Two electrons in a prolate quantum dot

Two electrons in a trap with frequencies 1.8, 1.8 and 1 have the relative Hamiltonian H = p² + ¼[3.24(x² + y²) + z²] + λ/r on ℝ³, in oscillator units, with λ = 14. E₁ ≤ E₂ ≤ … are its singlet levels that are odd in z, with angular momentum 1 about that axis.

Bounds, including ρ, are rounded outwards (lower ones down, upper ones up). Gaps come from the printed numbers.

At λ = 0, the levels (i + ½) + 1.8(j + 1), with i odd and j = 1, 3, …, begin with 5.1 at (1, 1), 7.1 at (3, 1), 8.7 at (1, 3), 9.1 at (5, 1), 10.7 at (3, 3), 11.1 at (7, 1), 12.3 at (1, 5), 12.7 at (5, 3), 13.1 at (9, 1) and 14.3 at (3, 5). The tangent 14/r ≥ 21/3.21 − 7r²/3.21³ takes 0.84653 off each squared trap frequency, leaving modes 0.39175 and 1.54708. So E₁ ≥ 10.223 from 6.54206 + 1.5 × 0.39175 + 2 × 1.54708 and E₂ ≥ 11.007 from 6.54206 + 3.5 × 0.39175 + 2 × 1.54708.

Trial functions are rᵏ Y(l, m = 1) exp(−0.325r²), with θ the angle from the z axis and |l| ≤ k ≤ D. H sends rᵏ to [l(l + 1) − k(k + 1)]rᵏ⁻² + λrᵏ⁻¹ + (1.3k + 1.95)rᵏ + (0.3875 − 0.56 cos²θ)rᵏ⁺², and between l = 2, 4 and 6, cos²θ has diagonal 3/7, 37/77, 27/55 and couplings √(8/147) and √(280/4719).

Levels rise with λ, and if Eₙ₊₁ ≥ ρ, a state with mean η < ρ and variance σ² proves Eₙ ≥ η − σ²/(ρ − η). So start from E₁₀ ≥ 14.3, and raise λ while the Ritz value of E₉ (D = 28) stays under that.
λ | Ritz values just below η | η − σ²/(ρ − η) | from here on
3.75 | 11.99, 12.32, 13.69, 13.89 | 14.2325 − (2.1×10⁻⁸)/(14.3 − 14.2325) | E₉ ≥ 14.232
4.5 | 10.71, 12.24, 12.56, 13.94 | 14.1329 − (9.6×10⁻¹⁰)/(14.232 − 14.1329) | E₈ ≥ 14.132
5 | 10.67, 10.89, 12.40, 12.72 | 14.1061 − (1.5×10⁻¹⁰)/(14.132 − 14.1061) | E₇ ≥ 14.106
9 | 10.48, 12.01, 12.34, 13.64 | 14.0236 − (1.7×10⁻⁹)/(14.106 − 14.0236) | E₆ ≥ 14.023
10 | 9.33, 10.83, 12.33, 12.69 | 13.93703 − (4.98×10⁻¹⁰)/(14.023 − 13.93703) | E₅ ≥ 13.937
13.5 | 10.55, 12.00, 13.43 | 13.8587 − (8.6×10⁻¹¹)/(13.937 − 13.8587) | E₄ ≥ 13.858

At λ = 14, take ρ = 13.858. On the lowest three Ritz vectors, each negative eigenvalue μ of H − ρ against (H − ρ)² gives one of Lehmann's lower bounds ρ + 1/μ, from E₃ down. E₁'s gap is relative to its Coulomb shift 5.61.
D | functions | E₃ | E₂ | E₁ | σ² for E₁ | gap | time
4 | 4 | [11.06, 14.70] | [5.57, 13.53] | ≤ 11.019 | 0.83 | – | 7 ms
6 | 9 | [11.87, 14.03] | [10.64, 12.55] | ≤ 10.768 | 0.24 | – | 8 ms
8 | 16 | [12.19, 13.78] | [10.71, 12.26] | [7.48, 10.72] | 0.045 | 58% | 10 ms
12 | 36 | [13.30, 13.59] | [12.1601, 12.1692] | [10.71162, 10.71180] | 0.00049 | 0.0032% | 20 ms
16 | 64 | [13.5734, 13.5784] | [12.167860, 12.167920] | [10.71174990, 10.71175057] | 2.1×10⁻⁶ | 1.2×10⁻⁵% | 40 ms
24 | 144 | [13.57824863, 13.57824876] | [12.167913077, 12.167913079] | [10.711750443, 10.711750444] | 1.1×10⁻¹¹ | 1.8×10⁻⁸% | 0.12 s
For E₁ alone, ρ = 11.007 would have served too. E₁'s trial state has weights 0.6121, 0.3215, 0.0593, 0.0065, 0.0005 in l = 2, 4, 6, 8, 10, and under 0.0001 in each other l.